Casimir inequalities for a spin-(½, ½, ½, 1, ½) Heisenberg strip with five sites, two triangles and two hexagons per cell

Each cell n ∈ ℤ has spins aₙ, bₙ, cₙ, dₙ and fₙ of lengths ½, ½, ½, 1 and ½ (ħ = 1), and

H = Σₙ [−2 (aₙ·bₙ + bₙ·cₙ + bₙ·fₙ + cₙ·aₙ₊₁ + fₙ·aₙ₊₁) + 3 (aₙ·dₙ + dₙ·bₙ₊₁ + cₙ·fₙ)].

Bound the ground-state energy per cell, e, in exact rationals by adding angular momenta.

Bounds and percentage ranges are rounded outwards (lower ends down, upper ends up), but a fraction's decimal after ≈ is rounded to the nearest. The gap and percentages come from the printed bounds.

Averaged over n, let x = ⟨aₙ·bₙ⟩, y = ⟨aₙ·dₙ + dₙ·bₙ₊₁⟩/2, z = ⟨bₙ·cₙ + bₙ·fₙ + cₙ·aₙ₊₁ + fₙ·aₙ₊₁⟩/4 and u = ⟨cₙ·fₙ⟩, so that e = −2x + 6y − 8z + 3u. A block here is two groups of spins, with one coupling inside each and one between them. The pairs in a group of total length A add up to [A(A + 1) − Σs(s + 1)]/2, and groups of lengths A ≥ B have a scalar product in [−B(A + 1), AB]. A block's lowest level, averaged over its images under the lattice's symmetries, is a linear inequality on the means, and a linear program combines these.

Single bonds give x ≤ 1/4, y ≥ −1, z ≤ 1/4 and u ≥ −3/4, so e ≥ −1/2 − 6 − 2 − 9/4 = −43/4 = −10.75.

Blocks of three spins:
- With c₁ + f₁ of length 0 or 1, −2 b₁·(c₁ + f₁) + c₁·f₁ is at least 0 − 3/4 = −3/4 or −1 + 1/4 = −3/4, so −4z + u ≥ −3/4 (the last optimum had −7/4).
Then e = −2x + 6y + 2(−4z + u) + u ≥ −1/2 − 6 − 3/2 − 3/4 = −35/4 = −8.75. An optimal point is x = 1/4, y = −1, z = 0, u = −3/4. Such blocks of four, five or six gain nothing in x, y, z and u alone.

All two-group blocks of up to six among seven consecutive spins (ordered a₁, b₁, c₁, d₁, f₁, a₂, …), with 15 unknowns, stay at −35/4.

From above, take products of blocks in which two groups at full length are coupled to their least total spin. The projection theorem gives the moments, and a bond between blocks has their product. Periods of 1 and 2 cells were searched.
- Single spins, repeated every cell: point a₁, b₁, c₁, f₁ up and d₁ down. Then x = 1/4, y = −1/2, z = 1/4 and u = 1/4, so e ≤ −19/4 = −4.75.
- Pairs, repeated every two cells: couple c₁ with f₁ to a singlet, so that ⟨c₁·f₁⟩ = −3/4; likewise c₂ with f₂; couple d₁ with b₂ to total spin ½, pointing down, so that ⟨d₁·b₂⟩ = −1, ⟨dᶻ₁⟩ = −2/3 and ⟨bᶻ₂⟩ = 1/6; likewise d₂ with a₂, pointing down; point a₁, b₁ up. Then x = (1/4 + 1/36)/2 = 5/36, y = (−2×1/3 − 2×1)/4 = −2/3, z = 0 and u = −3/4, so e ≤ −235/36 ≈ −6.5278.
- Up to five spins, repeated every cell: couple a₁ + b₂ (spin 1) with d₁ to a singlet, so that, for example, ⟨a₁·d₁⟩ = −1; couple c₁ with f₁ to a singlet, so that ⟨c₁·f₁⟩ = −3/4. Then x = 0, y = −1, z = 0 and u = −3/4, so e ≤ −33/4 = −8.25.

Numerically, weighted clusters of 11 spins certify e ≥ −8.3411 (0.1 s for the best cluster tried), and a matrix-product state of bond dimension 32 certifies e ≤ −8.3372 (0.7 s). The gap between the rational bounds −35/4 and −33/4 is 0.500, about 6.0% of |e| ≈ 8.3372. By the numerical bounds, the rational lower bound's own error is 81 to 83% of that gap.

The matrix-product state has x = 0.0816, y = −0.9874, z = 0.0000 and u = −0.7500 (uncertified). Its excess over −35/4 is the sum of each inequality's slack times its multiplier:

inequality | slack | multiplier | product
x ≤ 1/4 | 0.1684 | 2 | 0.3368
y ≥ −1 | 0.0126 | 6 | 0.0756
−4z + u ≥ −3/4 | 0.0000 | 2 | 0.0000
u ≥ −3/4 | 0.0000 | 1 | 0.0000

These products, from the rounded means, add up to 0.4124.

With coupling J on the y and u bonds, e = −2x + 2Jy − 8z + Ju. The inequalities above give:

J | optimal x, y, z, u | e ≥
0 to 2 | 1/4, −1, 1/4, 1/4 | −5/2 − (7/4)J
2 to 8 | 1/4, −1, 0, −3/4 | −1/2 − (11/4)J